Finite-size gap criteria for a 4-state chain with a matrix-product ground state

On an infinite chain with the states |0⟩, |1⟩, |2⟩, |3⟩, Ω has amplitudes ⋯A(s₁)A(s₂)⋯, where
A(0) = [[0,2], [1,2]]
A(1) = [[2,−2], [−3,−3]]
A(2) = [[0,3], [−1,−1]]
A(3) = [[2,−1], [0,1]]
In H = Σhᵢ, each h projects 2 adjacent sites on the kernel of their density matrix in Ω. Bound the bulk gap Δ.

All bounds are rounded outwards (lower ones down, upper ones up). The percentage width comes from the printed bounds, as does the percentage after “at least”, which is rounded down.

The entries of A(s₁)A(s₂) give the 2-site states that occur in Ω:
(1,1): 2|00⟩ − 6|01⟩ − 2|02⟩ − 2|10⟩ + 10|11⟩ + 2|12⟩ + 4|13⟩ + 3|20⟩ − 9|21⟩ − 3|22⟩ − |30⟩ + 7|31⟩ + |32⟩ + 4|33⟩
(1,2): 4|00⟩ − 6|01⟩ − 2|02⟩ + 2|03⟩ + 2|11⟩ + 8|12⟩ − 4|13⟩ + 6|20⟩ − 9|21⟩ − 3|22⟩ + 3|23⟩ + 2|30⟩ − |31⟩ + 7|32⟩ − 3|33⟩
(2,1): 2|00⟩ − 4|01⟩ − 2|02⟩ + 2|03⟩ − 3|10⟩ + 3|11⟩ + 3|12⟩ − 6|13⟩ − |20⟩ + |21⟩ + |22⟩ − 2|23⟩ + |30⟩ − 3|31⟩ − |32⟩
(2,2): 6|00⟩ − 8|01⟩ + |02⟩ + |03⟩ − 12|10⟩ + 15|11⟩ − 6|12⟩ − 4|20⟩ + 5|21⟩ − 2|22⟩ + 2|30⟩ − 3|31⟩ − |32⟩ + |33⟩
They span 4 of 16 dimensions. Products of length 1 span all 2×2 matrices and 2 sites have exactly 4 zero-energy states. So on any longer stretch those differ only by their end indices, and Ω is the infinite chain's only one. The range of h is the orthogonal complement, spanned by these vectors:
|00⟩ − |02⟩ + |03⟩ + |10⟩ − |12⟩
|02⟩ − |20⟩ − |21⟩ + |22⟩ + |30⟩
|00⟩ + |01⟩ + |10⟩ + |11⟩ − |23⟩ − |33⟩
|00⟩ + |02⟩ − |03⟩ + |20⟩ + |22⟩ − |23⟩
|02⟩ + |03⟩ + |10⟩ + |11⟩ + |22⟩ − |30⟩ − |33⟩
|03⟩ − |10⟩ − |11⟩ − |20⟩ − |22⟩ − |23⟩ + |31⟩ + |32⟩
|03⟩ + |13⟩ − |20⟩ − |21⟩ − |23⟩ − |30⟩ − |31⟩ − |33⟩
|00⟩ + |01⟩ + |10⟩ + |11⟩ + |22⟩ − |30⟩ − |31⟩ + |32⟩ + |33⟩
|00⟩ − |03⟩ − |10⟩ − |11⟩ − |13⟩ − |22⟩ + |23⟩ − |30⟩ + |31⟩ − |32⟩
|00⟩ − |01⟩ + |02⟩ + 2|10⟩ − |20⟩ − |22⟩ + |30⟩ − |32⟩
|01⟩ + |02⟩ + |03⟩ − |10⟩ + |12⟩ + |20⟩ − |22⟩ + |23⟩ − 2|32⟩
|00⟩ + |02⟩ + |03⟩ + 2|12⟩ + |13⟩ − |20⟩ + |21⟩ + |22⟩ + |23⟩ + |31⟩

H² is H plus anticommutators, and only those of overlapping terms can be negative. Projectors obey {h₁,h₂} ≥ −c(h₁ + h₂), where c² is the largest eigenvalue x < 1 of h₁h₂. Its distinct blocks with such an x above 0:
On the 64 states connected to |000⟩ h₁ and h₂ have ranks 48 and 48; x = 0.744
So c ≤ 0.863: H² ≥ (1 − 2c)H has coefficient −0.726 and fails.

Finite-size criteria. Let εₘ be the least nonzero level of m consecutive terms. Here ε₄ ≥ 0.0934, so for weights wⱼ the translates of (Σwⱼhⱼ)² sum to at least ε₄(Σwⱼ)²H/4, by Cauchy–Schwarz. That sum counts the products of terms n apart with weight qₙ = Σwⱼwⱼ₊ₙ. Compared with q₁H², it lacks only products of commuting terms, which are ≥ 0, and h² = h bounds its excess.
Knabe's flat weights: w = (1, 1, 1, 1), q = (4, 3, 2, 1), so 3H² + H ≥ (4²/4)·0.0934H, which is empty unless ε₄ > 1/4.
Gosset and Mozgunov's j(m + 1 − j): w = (2, 3, 3, 2), q = (26, 21, 12, 4), so 21H² + 5H ≥ (10²/4)·0.0934H, which is empty unless ε₄ > 1/5.

The transfer map E(X) = ΣA(s)XA(s)ᵀ is [[8,−6,−6,18], [−6,−4,5,6], [−6,5,−4,6], [11,12,12,15]] on X₁₁,X₁₂,X₂₁,X₂₂. From (x + 9)(x − 26)(x² + 2x − 219) = 0 its top eigenvalue is λ = 26, with left eigenvector L = [[131,150], [150,378]] and right R = diag(1, 1). The next in modulus is −15.83, so the correlation length is 2.02.

One site has density matrix [[3614,−5126,252,794], [−5126,7852,132,−1098], [252,132,1035,−471], [794,−1098,−471,733]]/13234. A single mode Σₓe^(ikx)(Oₓ − ⟨O⟩)Ω is orthogonal to Ω, so Δ is at most its energy f/S, where f and S are the Fourier sums over all x of ⟨O₀†HOₓ⟩ and of the connected Cₓ = ⟨O₀†Oₓ⟩. Cₓ and S come from unrounded values. The 9 best distinct bounds from the |s⟩⟨t|, with k the best multiple of π/2 or π/3 for each O:
O | ⟨O⟩ | C₀, C₁, C₂ | f | k | S | Δ ≤
|0⟩⟨2| | 0.0190 | 0.0778, −0.00505, 0.00694 | 0.1161 + 0.01083 cos k | π | 0.1320 | 0.798
|1⟩⟨0| | −0.387 | 0.123, 0.0159, 0.00751 | 0.1892 − 0.005941 cos k | 0 | 0.1869 | 0.981
|1⟩⟨2| | 66/6617 | 0.0781, −0.0339, 0.0247 | 0.0570 − 0.00641 cos k | π | 0.283 | 0.225
|1⟩⟨3| | −0.0830 | 0.0485, 0.00676, 0.00872 | 0.0383 − 0.00146 cos k | 0 | 0.0915 | 0.403
|2⟩⟨0| | 0.0190 | 0.273, −0.00505, 0.00694 | 0.2642 + 0.08322 cos k | π | 0.3269 | 0.554
|2⟩⟨1| | 66/6617 | 0.593, −0.0339, 0.0247 | 0.6263 + 0.1688 cos k | π | 0.7982 | 0.574
|2⟩⟨2| | 0.0782 | 0.0721, 0.00885, 0.00488 | 0.08994 − 0.01365 cos k | 0 | 0.1104 | 0.692
|3⟩⟨1| | −0.0830 | 0.586, 0.00676, 0.00872 | 0.760 − 0.152 cos k | 0 | 0.629 | 0.967
|3⟩⟨3| | 0.0554 | 0.0523, 0.00493, 0.00189 | 0.0609 − 0.00718 cos k | 0 | 0.0715 | 0.752
Optimizing a plane wave of one tensor B that replaces the A's on 1, 2, 3, 4 sites (12, 48, 192, 768 parameters, 3 s) gives Δ ≤ 0.0496, 0.0484, 0.0482, 0.0481 at k = π.

The lower bounds from each length follow, but no length makes a finite-size criterion positive. A semidefinite program also finds a γ for which H² − γH splits into positive m-term pieces and positive distant products, so Δ ≥ γ.
m | largest matrix | εₘ ≥ | unknowns in the program | γ | seconds
2 | 64 | 0.1372 | 78 | fails (≈ −0.20) | 0.06
3 | 256 | 0.1284 | 1830 | 0.0165 | 4
4 | 1024 | 0.0934 | – | not run | 1

So 0.0165 ≤ Δ ≤ 0.0481, a width of 66% of the upper bound. The level ε₄ exceeds Δ by at least 94%.

Multiplying A(0) by t and rebuilding h gives these brackets, from γ on 3 terms and B on 3 sites:
t | correlation length | Δ
1/3 | 2.47 | 0.0208 to 0.0355
1/2 | 2.41 | 0.0231 to 0.0383
1 | 2.02 | 0.0165 to 0.0482
2 | 1.33 | 0 to 0.0487
3 | 1.06 | 0 to 0.0365